Building Bazley's bound for ¹A₁, ³A₁ and ³E in He₂H₃⁵⁺ (centred tetrahedron, R = 2.5 bohr)

Two electrons move in the continuum around fixed nuclei: He(2), H(1), H(2) and H(3) form a regular tetrahedron, at a distance R from He(1) at its centre, where R = 2.5. In atomic units Ĥ = h₁ + h₂ + 1/r₁₂, with h = −∇²/2 − 2/r_He(1) − 2/r_He(2) − 1/r_H(1) − 1/r_H(2) − 1/r_H(3). Energies omit the nuclear repulsion, 3·2/2.5 + 4/2.5 + 3·1/4.082 + 3·2/4.082 ≈ 6.205. The point group is C3v, with He(1) at (0, 0, 0.36), He(2) at (0, 0, −2.14) and H(1) at (2.36, 0, 1.19) and the others placed by symmetry. In each of the sectors ¹A₁ (totally symmetric), ³A₁ and ³E (transforming like x), the levels are E₀ ≤ E₁ ≤ …, with each multiplet counted once. Which configurations carry the lower bound on E₀?

Bounds are rounded outwards (lower ones down, upper ones up), and M's diagonal is rounded up with a margin. Gaps and percentages come from the printed numbers.

The states of h below −1.23 are counted by the eigenvalues above 1 of its Birman–Schwinger kernel. Expanding that in 1925 Sturmians, with a bound on the rest, shows that eigenvalue number 23 is at most 0.965, so there are only 22: 9×a₁ + 6×e + a₂. Gaussian orbitals |i⟩ approximate those, and 2×e + 2×a₁ more, marked °, allow for correlation. Bounds on their residuals prove h ≥ Σ eᵢ|i⟩⟨i| − 1.23(1 − P), where P projects on all 28. These are the main ones used below, with their radius about the centre of charge, their mean inverse distance from each kind of centre (which shows where they sit) and their e:

orbital | √⟨r²⟩ | ⟨1/r_He(1)⟩ | ⟨1/r_He(2)⟩ | ⟨1/r_H(1)⟩ | e
1a₁ | 0.976 | 1.94 | 0.45 | 0.39 | −4.015
2a₁ | 2.18 | 0.51 | 1.93 | 0.26 | −3.537
1e | 2.19 | 0.59 | 0.34 | 0.47 | −2.430
3a₁ | 2.46 | 0.62 | 0.29 | 0.50 | −2.343
4a₁ | 2.0 | 0.71 | 0.64 | 0.34 | −2.192
2e | 2.6 | 0.44 | 0.45 | 0.41 | −1.966
3e | 2.7 | 0.45 | 0.38 | 0.35 | −1.749
5a₁ | 3.3 | 0.39 | 0.52 | 0.26 | −1.663
6a₁ | 2.9 | 0.46 | 0.39 | 0.41 | −1.614
4e | 3.2 | 0.45 | 0.33 | 0.33 | −1.534
7a₁ | 3.6 | 0.44 | 0.32 | 0.32 | −1.414
10a₁° | 2.8 | 1.17 | 0.79 | 0.37 | −0.808
11a₁° | 3.1 | 0.71 | 0.49 | 0.42 | −0.730

Without repulsion a configuration has its bare energy, the sum of its e. A state with an electron outside P is only known to lie above −4.015 − 1.23 = −5.245, a ceiling on every bound from these orbitals. Bazley's projection restores part of the repulsion: by Cauchy–Schwarz, 1/r₁₂ is at least the operator that is (Q r₁₂ Q)⁻¹ on a set Q of configurations and 0 elsewhere, so that replacement lowers every level. A bound is set either by an eigenvalue of the matrix inside Q or by something left outside. Q starts from the lowest configuration. Each later step adds the lowest one outside if that holds the bound down, and otherwise the one that gains most at that step. The first few give a certificate: with their bare energies D on a diagonal and a rounded matrix M ≥ Q r₁₂ Q, completing squares in D + M⁻¹ − x leaves as many negative ones as there are eigenvalues below x. That is done with the exact M⁻¹ and shown rounded, without terms under 0.0005, and rounding M and x can leave it a little below the table's row for the same configurations. The conclusions use each table's last row, and not these short certificates.

¹A₁ has 11·12/2 (a₁⊗a₁) + 8·9/2 (e⊗e) + 1·2/2 (a₂⊗a₂) = 103 configurations. From above, 128 correlated Gaussians give −7.2009, which leaves 0.8291 to recover from bare (1a₁)².

added to Q | its bare energy | bound set by | E₀ ≥ | recovered
(1a₁)² | −4.015 − 4.015 = −8.030 | 1a₁ 2a₁ | −7.552 | 57.7%
1a₁ 2a₁ | −4.015 − 3.537 = −7.552 | Q's matrix | −7.258 | 93.1%
1a₁ 3a₁ | −4.015 − 2.343 = −6.358 | Q's matrix | −7.249 | 94.2%
(2a₁)² | −3.537 − 3.537 = −7.074 | Q's matrix | −7.245 | 94.7%
1a₁ 6a₁ | −4.015 − 1.614 = −5.629 | Q's matrix | −7.244 | 94.8%
1a₁ 7a₁ | −4.015 − 1.414 = −5.429 | Q's matrix | −7.242 | 95.0%
1a₁ 10a₁° | −4.015 − 0.808 = −4.823 | Q's matrix | −7.240 | 95.3%
all 103 |  | Q's matrix | −7.226 | 97.0%

For the first three, with x = −7.25:

rows of M | rows of M⁻¹, to four decimals | diagonal of D + M⁻¹ − x
1.179  −0.354  −0.295 | 0.9173  0.1364  0.1127 | 0.1373
−0.354  2.330  0.062 | 0.1364  0.4498  0.0053 | 0.1478
−0.295  0.062  2.327 | 0.1127  0.0053  0.4439 | 1.3359

The quadratic form is about 1.336(v₃ + 0.084v₁ + 0.004v₂)² + 0.148(v₂ + 0.920v₁)² + 0.0028v₁². Outside Q nothing is below (2a₁)² at −7.074, so E₀ ≥ −7.25, against the table's −7.249. Ignoring everything outside Q, (1a₁)² alone, with its own ⟨r₁₂⟩, would give the false −8.030 + 1/1.178 ≈ −7.181. Using only M's diagonal would give −7.182, which is 0.0189 above the upper bound.

³A₁ has 11·10/2 (a₁⊗a₁) + 8·7/2 (e⊗e) = 83 configurations. From above, 128 correlated Gaussians give −7.1368, which leaves 0.4152 to recover from bare 1a₁ 2a₁.

added to Q | its bare energy | bound set by | E₀ ≥ | recovered
1a₁ 2a₁ | −4.015 − 3.537 = −7.552 | Q's matrix | −7.164 | 93.4%
2a₁ 4a₁ | −3.537 − 2.192 = −5.729 | Q's matrix | −7.160 | 94.4%
2a₁ 3a₁ | −3.537 − 2.343 = −5.880 | Q's matrix | −7.156 | 95.4%
1a₁ 5a₁ | −4.015 − 1.663 = −5.678 | Q's matrix | −7.153 | 96.1%
1a₁ 4a₁ | −4.015 − 2.192 = −6.207 | Q's matrix | −7.151 | 96.6%
2a₁ 7a₁ | −3.537 − 1.414 = −4.951 | Q's matrix | −7.150 | 96.8%
2a₁ 11a₁° | −3.537 − 0.730 = −4.267 | Q's matrix | −7.149 | 97.1%
all 83 |  | Q's matrix | −7.145 | 98.0%

For the first three, with x = −7.158:

rows of M | rows of M⁻¹, to four decimals | diagonal of D + M⁻¹ − x
2.58  −0.28  −0.32 | 0.3969  0.0456  0.0351 | 0.0029
−0.28  2.53  −0.12 | 0.0456  0.4011  0.0166 | 1.8301
−0.32  −0.12  3.77 | 0.0351  0.0166  0.2688 | 1.5468

The quadratic form is about 1.830(v₂ + 0.025v₁ + 0.009v₃)² + 1.547(v₃ + 0.022v₁)² + 0.0010v₁². Outside Q nothing is below 1a₁ 3a₁ at −6.358, so E₀ ≥ −7.158, against the table's −7.156.

³E has 11·8 (a₁⊗e) + 8·7/2 (e⊗e) + 8·1 (e⊗a₂) = 124 configurations. From above, 128 correlated Gaussians give −5.9662, which leaves 0.4788 to recover from bare 1a₁ 1e.

added to Q | its bare energy | bound set by | E₀ ≥ | recovered
1a₁ 1e | −4.015 − 2.430 = −6.445 | Q's matrix | −6.006 | 91.7%
1a₁ 4e | −4.015 − 1.534 = −5.549 | Q's matrix | −5.998 | 93.4%
1e 3a₁ | −2.430 − 2.343 = −4.773 | Q's matrix | −5.994 | 94.2%
1a₁ 3e | −4.015 − 1.749 = −5.764 | Q's matrix | −5.993 | 94.4%
1e 4a₁ | −2.430 − 2.192 = −4.622 | Q's matrix | −5.992 | 94.6%
3a₁ 4e | −2.343 − 1.534 = −3.877 | Q's matrix | −5.991 | 94.8%
1e 3e | −2.430 − 1.749 = −4.179 | Q's matrix | −5.990 | 95.0%
all 124 |  | Q's matrix | −5.980 | 97.1%

For the first three, with x = −5.998:

rows of M | rows of M⁻¹, to four decimals | diagonal of D + M⁻¹ − x
2.29  −0.48  −0.26 | 0.4554  0.0699  0.0355 | 0.0084
−0.48  3.11  0.03 | 0.0699  0.3323  0.0025 | 0.7813
−0.26  0.03  3.28 | 0.0355  0.0025  0.3077 | 1.5327

The quadratic form is about 1.533(v₃ + 0.023v₁ + 0.002v₂)² + 0.781(v₂ + 0.089v₁)² + 0.0013v₁². Outside Q nothing is below 1a₁ 2e at −5.981, so E₀ ≥ −5.998, against the table's −5.994.

Taking out of the full Q every configuration with an orbital of one symmetry lowers the bounds by:

orbitals | ¹A₁ | ³A₁ | ³E
a₁ | 0.804 (to bare (1a₁)²) | 0.407 (to bare 1a₁ 2a₁) | 0.465 (to bare 1a₁ 1e)
e | 0.005 | 0.001 | 0.465 (to bare 1a₁ 1e)
a₂ | under 0.001 | unused | 0.001

The full bounds took 45 s. In the vector that attains each (uncertified), the slack comes from the projected repulsion and from replacing h by e. Those two parts reach from the unrounded bound up to that vector's own true energy, and so need not add up to the gap to the Gaussians' upper bound. That gap is also given relative to the ionization energy (the ion's ground energy, from a separate trial function, less this level's upper bound: −4.014 + 7.200 = 3.186 for ¹A₁, −4.014 + 7.136 = 3.122 for ³A₁, −4.014 + 5.966 = 1.952 for ³E).

sector | leading weights | true − projected repulsion | ⟨h₁ + h₂⟩ − bare | gap
¹A₁ | 1a₁ 2a₁ 0.505, (1a₁)² 0.471, (2a₁)² 0.016 | 0.5688 − 0.5348 = 0.0340 | 0.0026 | 0.0251 (0.79%)
³A₁ | 1a₁ 2a₁ 0.996, 1a₁ 4a₁ 0.00085, 2a₁ 4a₁ 0.00077 | 0.4078 − 0.4015 = 0.0063 | 0.0027 | 0.0082 (0.26%)
³E | 1a₁ 1e 0.966, 1a₁ 4e 0.0093, 2a₁ 1e 0.0083 | 0.4553 − 0.4409 = 0.0144 | 0.0026 | 0.0138 (0.71%)